Heat-bath dynamics of sequences of 4 letters with forbidden neighbours

Each site of an infinite chain holds one of a, b, c, d. There may be no string bd, cc, cd, db or dc. A configuration's weight has a factor 3 for each c and 3 for each d. At rate 1 each site is redrawn given all the others. Bound the generator's gap Δ in equilibrium.

All bounds are rounded outwards (lower ones down, upper ones up). The percentage width comes from the printed bounds, as does the percentage after “at least”, which is rounded down.

Minus the generator is H = Σhᵢ, with projectors hᵢ = 1 − (conditional average over site i). In each context, with a dot for that site, the odds of a:b:c:d are
1:1:3:3 in a·a
1:1:3:0 in a·b b·a b·b
1:1:0:0 in a·c b·c c·a c·b c·c
1:0:0:3 in a·d d·a d·d
Elsewhere its value is forced.
The moves connect all fillings of 2 or more sites, so only constants are invariant.

Path coupling gives Δ ≥ κ if a one-site difference between two copies always heals faster, by κ, than it spreads. The same update rule extends to forbidden configurations, so the copies may pass through those. The difference heals at rate 1, and spreads at the total variation by which it shifts a neighbour's law. When the site beyond is a, b, c, d, that is:
difference | either side | worst total
a/b | 3/8, 0, 0, 3/4 | 3/2
a/c | 3/4, 3/5, 0, 3/4 | 3/2
a/d | 1/2, 4/5, 1/2, 0 | 8/5
b/c | 3/5, 3/5, 0, 0 | 6/5
b/d | 4/5, 4/5, 1/2, 3/4 | 8/5
c/d | 3/4, 1/2, 1/2, 3/4 | 3/2
So κ = 1 − 8/5 = −3/5, which fails.

H² is H plus anticommutators, and only nearby ones can be negative. They obey {hᵢ,hⱼ} ≥ −c(hᵢ + hⱼ), with c the largest canonical correlation below 1 between the two sites, given the rest. The leading cases, one for each nonzero value:
context | joint weights | c²
a··a | [[1,1,3,3], [1,1,3,0], [3,3,0,0], [3,0,0,9]] | 102400x³ − 85056x² + 16992x − 81 = 0, x = 0.505
a··b | [[1,1,3,0], [1,1,3,0], [3,3,0,0], [3,0,0,0]] | 400x² − 237x + 27 = 0, x = 0.439
a··c | [[1,1,0,0], [1,1,0,0], [3,3,0,0], [3,0,0,0]] | 3/16
a··d | [[1,0,0,3], [1,0,0,0], [3,0,0,0], [3,0,0,9]] | 3/8
b··b | [[1,1,3,0], [1,1,3,0], [3,3,0,0], [0,0,0,0]] | 9/25
b··d | [[1,0,0,3], [1,0,0,0], [3,0,0,0], [0,0,0,0]] | 3/5
So c ≤ 0.775: H² ≥ (1 − 2c)H has coefficient −11/20 and fails.

The transfer matrix on a, b, c, d is [[1,1,3,3], [1,1,3,0], [1,1,0,0], [1,0,0,3]]. From x⁴ − 5x³ − 3x² + 21x + 9 = 0 its top eigenvalue is 4.549, with left vector (1, 0.5743, 1.038, 1.937) and right (1, 0.5743, 0.3461, 0.6455). Unrounded, these give P(aa) = 0.0748, P(ab) = 0.0430, P(ac) = 0.0776, P(ad) = 0.1448, P(ba) = 0.0430, P(bb) = 0.0247, P(bc) = 0.0446, P(ca) = 0.0776, P(cb) = 0.0446, P(da) = 0.1448, P(dd) = 0.2805.

Upper bounds. A test function Σₓe^(ikx)uₓ gives Δ ≤ f/S, its Dirichlet form over its variance, per site. Below, [w] is 1 where the string w occurs and 0 elsewhere. For u = [b] − [d] at k = 0, f sums probability × rate × |change|² over one direction of each move that contributes: a(b→a)a 0.0164 × 1/8 × 1; a(b→a)b 0.00944 × 1/5 × 1; a(b→a)c 0.0171 × 1/2 × 1; a(c→b)a 0.0493 × 1/8 × 1; a(c→b)b 0.0283 × 1/5 × 1; a(d→a)a 0.0493 × 1/8 × 1; a(d→a)d 0.0955 × 1/4 × 1; a(d→b)a 0.0493 × 1/8 × 4; a(d→c)a 0.0493 × 3/8 × 1; b(b→a)a 0.00944 × 1/5 × 1; b(b→a)b 0.00542 × 1/5 × 1; b(b→a)c 0.00980 × 1/2 × 1; b(c→b) 0.0446 × 1/5 × 1; c(b→a) 0.0446 × 1/2 × 1; d(d→a) 0.280 × 1/4 × 1. S is the Fourier sum of the covariances at all distances, and both come from unrounded values. The best few distinct bounds from each length of string, with k the best multiple of π/2 or π/3 for each u:
u | mean | covariance at distance 0, 1, … | k | S | f | Δ ≤
[d] | 0.425 | 0.244, 0.0996, 0.0657 | 0 | 0.750 | 0.125 | 0.167
[a] − [c] | 0.218 | 0.415, −0.128, 0.0512 | π | 0.833 | 0.265 | 0.319
[b] − [d] | −0.313 | 0.439, 0.207, 0.139 | 0 | 1.49 | 0.207 | 0.139
[c] − [d] | −0.303 | 0.456, 0.189, 0.124 | 0 | 1.41 | 0.222 | 0.158
[ac] | 0.0776 | 0.0716, −0.00603, 0.00523 | π | 0.0990 | 0.0645 | 0.652
[dd] | 0.280 | 0.202, 0.106, 0.0433 | 0 | 0.634 | 0.233 | 0.368
Optimizing u on 2, 3, 4, 5 sites (7, 22, 64, 190 parameters, 0.1 s) gives Δ ≤ 0.110, 0.0986, 0.0979, 0.0977 at k = 0.

Lower bounds. Let εₘ be the least nonzero level of m consecutive terms with the worst fixed boundary. Terms more than 1 apart commute, so their products are ≥ 0, and ‖h‖ ≤ 1. Squaring the block and adding its translates, as Knabe did, then gives Δ ≥ (mεₘ − 1)/(m − 1), which no length below makes positive. Gosset and Mozgunov's weights j(m + 1 − j) on the terms give (35/32)(ε₅ − 1/7) at m = 5. A semidefinite program also finds a γ for which H² − γH splits into positive m-term pieces and positive distant products, so Δ ≥ γ.
m | largest matrix | εₘ ≥ | that boundary | Gosset–Mozgunov | unknowns in the program | γ | seconds
2 | 11 | 0.2254 | b…d | none | 23 | fails (≈ −0.39) | 0.03
3 | 33 | 0.2091 | a…a | none | 287 | 0.0260 | 0.1
4 | 97 | 0.1682 | a…a | none | 2776 | 0.0900 | 6
5 | 287 | 0.1489 | a…a | 0.00660 | – | not run | 0.3

So 0.0900 ≤ Δ ≤ 0.0977, a width of 7.9% of the upper bound. The level ε₅ exceeds Δ by at least 52%.